Three charges with a screening length of 10: a lower bound from the local energy, built term by term

Particles 1, 2 and 3 move with masses 10, 10 and 1 and charges −1, −1 and 1, and their centre of mass is at rest. The distances of 1 and 2 from 3 are a and b, and from each other u. Throughout, ∇² stands for Σ∇ᵢ²/mᵢ and ∇f·∇g for Σ∇ᵢf·∇ᵢg/mᵢ, summed over the moving particles. A plasma screens each interaction over a length of 10. E is the ground-state energy. In units with ħ = 1, in which the Coulomb energy of unit charges at unit distance is 1,
  H = −∇²/2 + V, with V = −exp(−0.1a)/a − exp(−0.1b)/b + exp(−0.1u)/u.
A large variational calculation gives E ≈ −0.408648 (computed). The task is to prove a lower bound without a basis set.

For x ≥ 0, 1 − 2x/(2 + x) ≤ exp(−x) ≤ 1 − 12x/(12 + 6x + x²). So for lower bounds V may be replaced by the smaller, rational
  V = −1/a − 1/b + 1/u + 120/(1200 + 60a + a²) + 120/(1200 + 60b + b²) − 2/(20 + u).
The configurations are |a − b| ≤ u ≤ a + b. The cosines of the triangle's angles at 1, 2 and 3 are c₁ = (a² + u² − b²)/(2au), c₂ = (b² + u² − a²)/(2bu) and c = (a² + b² − u²)/(2ab). The lowest state is unique and has no nodes, so it is a function of a, b and u that is symmetric in a and b. With Δ = ∇²,
  |∇a|² = 11/10, |∇b|² = 11/10, |∇u|² = 1/5, ∇a·∇b = c, ∇a·∇u = c₁/10, ∇b·∇u = c₂/10, Δa = 11/(5a), Δb = 11/(5b), Δu = 2/(5u).

The local energy of φ = exp(−S) is
  W = Hφ/φ = V + ΔS/2 − |∇S|²/2.
For any state ψ of this form, integration by parts gives ⟨ψ|H − W|ψ⟩ = ∫|∇ψ − ψ∇φ/φ|²/2 ≥ 0, so E ≥ inf W (Barta's inequality). Here S must be finite inside the region. It may have cusps, but no kink across a surface, which would add a delta function to W. W is concave in the coefficients of S, so optimizing them is a convex problem with one constraint for each configuration, and only a few constraints are active. Adding a multiple of f to S changes W at the rate Δf/2 − ∇S·∇f. It can raise the best bound by at most its coefficient times the sum of these rates, weighted by the active constraints' Lagrange multipliers. Limits are for ε → 0⁺. Where W diverges, the constraint is that its leading coefficient is not negative, and the rates are those of that coefficient. The rates use the printed coefficients. Multipliers and optimized values are only computed. The multipliers add up to 1, apart from those where W diverges, and negligible ones are left out. “Proved” means that W ≥ the bound, with its denominators cleared, was verified rigorously for all configurations by Bernstein subdivision. Proved bounds are rounded down, and the gaps and their percentages come from the bounds and E as printed.

Start with S = α(a + b) + βu, for which
  W = (11α − 10)/(10a) + (11α − 10)/(10b) + (β + 5)/(5u) − 11α²/10 − β²/10 − α²c − αβc₁/10 − αβc₂/10 + 120/(1200 + 60a + a²) + 120/(1200 + 60b + b²) − 2/(20 + u).
With β = 0.02 and α = 0.91, E ≥ −1.75 is proved, which leaves a gap of 1.3 to the computed E.
At the optimum, the active constraints are:
  (1) a = 2/ε, b = 1/ε, u = 1/ε (both far away, in line on the same side of 3): W → −2.1α² − 0.1β², multiplier 1
  (2) a = 2 + ε, b = ε, u = 2 (particle 2 at 3, in line on the same side of 3): εW → 1.1α − 1, multiplier 3.5

Each new term comes from a scan of simple ones, with constants sized from the variational wave function. Every candidate in turn is added, with all the coefficients roughly optimized, and one is picked by how much of the gap it closes, with a penalty for a long Δf. The other candidates shown are sampled afterwards, favouring those that gain, but leaving out any that beat it or nearly tie. Pairs of the candidates shown are tried too, though some may be skipped. A pair is kept only if it looks clearly better than those tried that include the term picked and have no tiny coefficient. The search also tries dropping a term that it added earlier, or changing any constant in it. These tries are reported only when they are adopted.

Round 1. About 110 candidates are tried for a term γf, including these:
  f = a²/(5 + a) + b²/(5 + b), Δf = 33/(5(5 + a)) − 33a/(5(5 + a)²) + 11a²/(5(5 + a)³) + 33/(5(5 + b)) − 33b/(5(5 + b)²) + 11b²/(5(5 + b)³).
  f = abu/(3 + a + b + u)².
  f = u²/(a + b), Δf = 6/(5(a + b)) − 11u²/(5a(a + b)²) − 11u²/(5b(a + b)²) − 2u(c₁ + c₂)/(5(a + b)²) + 2u²(11 + 10c)/(5(a + b)³).
  f = ln(2 + a) + ln(2 + b), Δf = 11/(5a(2 + a)) − 11/(10(2 + a)²) + 11/(5b(2 + b)) − 11/(10(2 + b)²).
With all the coefficients optimized again:
  f | rates at (1), (2) | weighted sum | best γ | bound
  a²/(5 + a) + b²/(5 + b) | −3.8, 0 | −3.8 | −1.3 | −0.80
  abu/(3 + a + b + u)² | −0.12, 0.090 | 0.20 | no gain (meaning under about 1% of what is left to gain)
  u²/(a + b) | 0.42, −1.1 | −3.4 | no gain
  ln(2 + a) + ln(2 + b) | 0, 0.55 | 1.9 | 2.7 | −0.83
Keep a²/(5 + a) + b²/(5 + b), so that S = α(a + b) + βu + γ(a²/(5 + a) + b²/(5 + b)).
With γ = −1.3, β = 0.6 and α = 1.2, E ≥ −0.82 is proved, which leaves a gap of 0.41.
At the optimum, the active constraints are:
  (1) a = 2.55, b = 0.51, u = 2.04 (in line on the same side of 3): multiplier 0.86
  (2) a = 110.65, b = 0.65, u = 111.3 (in line on opposite sides of 3): multiplier 0.14

Round 2. About 110 candidates are tried for a term δf, including these:
  f = (a − b)²/(1 + u), Δf = 22(a − b)/(5a(1 + u)) − 22(a − b)/(5b(1 + u)) + 2(11 − 10c)/(5(1 + u)) − 2(a − b)²/(5u(1 + u)²) + 2(a − b)(c₂ − c₁)/(5(1 + u)²) + 2(a − b)²/(5(1 + u)³).
  f = (a − b)²/(3 + u)², Δf = 22(a − b)/(5a(3 + u)²) − 22(a − b)/(5b(3 + u)²) + 2(11 − 10c)/(5(3 + u)²) − 4(a − b)²/(5u(3 + u)³) + 4(a − b)(c₂ − c₁)/(5(3 + u)³) + 6(a − b)²/(5(3 + u)⁴).
  f = b²/(2 + a + u)² + a²/(2 + b + u)².
  f = (b − u)²/(1 + a)² + (a − u)²/(1 + b)².
  f = (a − b)²/(10 + a + b)³, Δf = 22(a − b)/(5a(10 + a + b)³) − 22(a − b)/(5b(10 + a + b)³) + 2(11 − 10c)/(5(10 + a + b)³) − 33(a − b)²/(5a(10 + a + b)⁴) − 33(a − b)²/(5b(10 + a + b)⁴) + 12(11 + 10c)(a − b)²/(5(10 + a + b)⁵).
  f = (b − u)/(5 + a) + (a − u)/(5 + b).
With all the coefficients optimized again:
  f | rates at (1), (2) | weighted sum | best δ | bound
  (a − b)²/(1 + u) | −2.4, 1.1 | −1.9 | −0.17 | −0.57
  (a − b)²/(3 + u)² | −0.29, 0.011 | −0.25 | −1.1 | −0.61
  b²/(2 + a + u)² + a²/(2 + b + u)² | −0.35, 0.012 | −0.30 | −0.99 | −0.62
  (b − u)²/(1 + a)² + (a − u)²/(1 + b)² | −0.37, −0.73 | −0.42 | −0.099 | −0.77
  (a − b)²/(10 + a + b)³ | −0.0027, −0.00019 | −0.0023 | −110 | −0.62
  (b − u)/(5 + a) + (a − u)/(5 + b) | −0.22, 0.26 | −0.15 | −2.2 | −0.55
Keep (b − u)/(5 + a) + (a − u)/(5 + b), so that S = α(a + b) + βu + γ(a²/(5 + a) + b²/(5 + b)) + δ((b − u)/(5 + a) + (a − u)/(5 + b)).
With δ = −2.2, γ = −0.92, β = −0.2 and α = 1.35, E ≥ −0.556 is proved, which leaves a gap of 0.15.
At the optimum, the active constraints are:
  (1) a = 2.97, b = 0.68, u = 2.35 (21° apart as seen from 3): multiplier 0.47
  (2) a = 14.8, b = 0.8, u = 15.6 (in line on opposite sides of 3): multiplier 0.33
  (3) a = 1/ε + 1.9, b = 1.9, u = 1/ε (particle 1 far away, in line on the same side of 3): multiplier 0.2
  (4) a = ε + ε², b = ε², u = ε (both at 3, in line on the same side of 3): ε²W → 1.1α + 0.22δ − 1, multiplier 0.15

Round 3. About 110 candidates are tried for a term ηf, including these:
  f = u²/(10 + a + b), Δf = 6/(5(10 + a + b)) − 11u²/(5a(10 + a + b)²) − 11u²/(5b(10 + a + b)²) − 2u(c₁ + c₂)/(5(10 + a + b)²) + 2u²(11 + 10c)/(5(10 + a + b)³).
  f = (b − u)³/(1 + a)² + (a − u)³/(1 + b)².
  f = ab/(a + b + u), Δf = 11a/(5b(a + b + u)) + 11b/(5a(a + b + u)) + 2c/(a + b + u) − a(22 + 10c + c₂)/(5(a + b + u)²) − 2ab/(5u(a + b + u)²) − b(22 + 10c + c₁)/(5(a + b + u)²) + 2ab(12 + 10c + c₁ + c₂)/(5(a + b + u)³).
  f = 1/(20 + a + u) + 1/(20 + b + u), Δf = −11/(5a(20 + a + u)²) − 2/(5u(20 + a + u)²) + (13 + 2c₁)/(5(20 + a + u)³) − 11/(5b(20 + b + u)²) − 2/(5u(20 + b + u)²) + (13 + 2c₂)/(5(20 + b + u)³).
  f = ln(1 + a) + ln(1 + b), Δf = 11/(5a(1 + a)) − 11/(10(1 + a)²) + 11/(5b(1 + b)) − 11/(10(1 + b)²).
With all the coefficients optimized again:
  f | rates at (1), (2), (3), (4) | weighted sum | best η | bound
  u²/(10 + a + b) | 0.053, −0.65, 1.9, 0 | 0.19 | 0.047 | −0.549
  (b − u)³/(1 + a)² + (a − u)³/(1 + b)² | −0.82, 3.3, −5.4, 0 | −0.38 | −0.022 | −0.548
  ab/(a + b + u) | 0.088, 0.13, −0.31, 0.55 | 0.10 | 0.54 | −0.523
  1/(20 + a + u) + 1/(20 + b + u) | 0.00083, −0.00042, 0, −0.0028 | −0.00017 | −56 | −0.547
  ln(1 + a) + ln(1 + b) | −0.258, 0.0709, −0.280, 1.1 | 0.011 | no gain
Keep ab/(a + b + u), so that S = α(a + b) + βu + γ(a²/(5 + a) + b²/(5 + b)) + δ((b − u)/(5 + a) + (a − u)/(5 + b)) + ηab/(a + b + u).
With η = 0.5, δ = −1.6, γ = −0.75, β = −0.1 and α = 1.06, E ≥ −0.525 is proved, which leaves a gap of 0.12.
At the optimum, the active constraints are:
  (1) a = 2.73, b = 0.81, u = 2.48 (64° apart as seen from 3): multiplier 0.71
  (2) a = 0.92, b = 0.92, u = 1.7 (135° apart as seen from 3): multiplier 0.17
  (3) a = 1/ε + 2, b = 2, u = 1/ε (particle 1 far away, in line on the same side of 3): multiplier 0.12

Round 4. About 100 candidates are tried for a term ζf, including these:
  f = ln(3 + a + b + u), Δf = 11/(5a(3 + a + b + u)) + 11/(5b(3 + a + b + u)) + 2/(5u(3 + a + b + u)) − (12 + 10c + c₁ + c₂)/(5(3 + a + b + u)²).
  f = (a − b)²/(2 + a + b)³, Δf = 22(a − b)/(5a(2 + a + b)³) − 22(a − b)/(5b(2 + a + b)³) + 2(11 − 10c)/(5(2 + a + b)³) − 33(a − b)²/(5a(2 + a + b)⁴) − 33(a − b)²/(5b(2 + a + b)⁴) + 12(11 + 10c)(a − b)²/(5(2 + a + b)⁵).
  f = (b − u)³/(2 + a)² + (a − u)³/(2 + b)².
  f = ln(5 + a + u) + ln(5 + b + u), Δf = 11/(5a(5 + a + u)) + 2/(5u(5 + a + u)) − (13 + 2c₁)/(10(5 + a + u)²) + 11/(5b(5 + b + u)) + 2/(5u(5 + b + u)) − (13 + 2c₂)/(10(5 + b + u)²).
  f = ab/(a + b), Δf = (11a⁴ + 10a³b + 10ab³ − 10abu² + 11b⁴)/(5ab(a + b)³).
With all the coefficients optimized again:
  f | rates at (1), (2), (3) | weighted sum | best ζ | bound
  ln(3 + a + b + u) | −0.036, 0.25, 0 | 0.017 | 0.85 | −0.514
  (a − b)²/(2 + a + b)³ | 0.0077, 0.064, 0 | 0.016 | 2.1 | −0.499
  (b − u)³/(2 + a)² + (a − u)³/(2 + b)² | −0.23, 0.072, −4.9 | −0.74 | −0.017 | −0.517
  ln(5 + a + u) + ln(5 + b + u) | −0.025, 0.19, 0 | 0.015 | 0.81 | −0.515
  ab/(a + b) | −0.023, −0.037, −0.63 | −0.098 | −0.44 | −0.505
Keep (a − b)²/(2 + a + b)³, so that S = α(a + b) + βu + γ(a²/(5 + a) + b²/(5 + b)) + δ((b − u)/(5 + a) + (a − u)/(5 + b)) + ηab/(a + b + u) + ζ(a − b)²/(2 + a + b)³.
With ζ = 2, η = 1, δ = −1, γ = −0.63, β = 0.01 and α = 0.813, E ≥ −0.502 is proved, which leaves a gap of 0.093.

So far, S = 0.813(a + b) + 0.01u − 0.63(a²/(5 + a) + b²/(5 + b)) − ((b − u)/(5 + a) + (a − u)/(5 + b)) + ab/(a + b + u) + 2(a − b)²/(2 + a + b)³
gives E ≥ −0.502. The gap is 7.0% of the first one. Optimized, all the terms give −0.499, and leaving out one that was added earlier would give:
  without a²/(5 + a) + b²/(5 + b): −1.12
  without (b − u)/(5 + a) + (a − u)/(5 + b): −0.521
  without ab/(a + b + u): −0.554

The search went further. Those steps are left out, as each gained little or was not proved, but they did lead to a better bound. The best one proved is E ≥ −0.476, which leaves a gap of 0.067, and comes from
  S = −0.022(a + b) − 0.2u − 0.05((b − u)/(5 + a) + (a − u)/(5 + b)) + 1.89ab/(a + b + u) + 2(a − b)²/(2 + a + b)³ + 1.2 ln(2 + a + b) + 4 ln(30 + u²).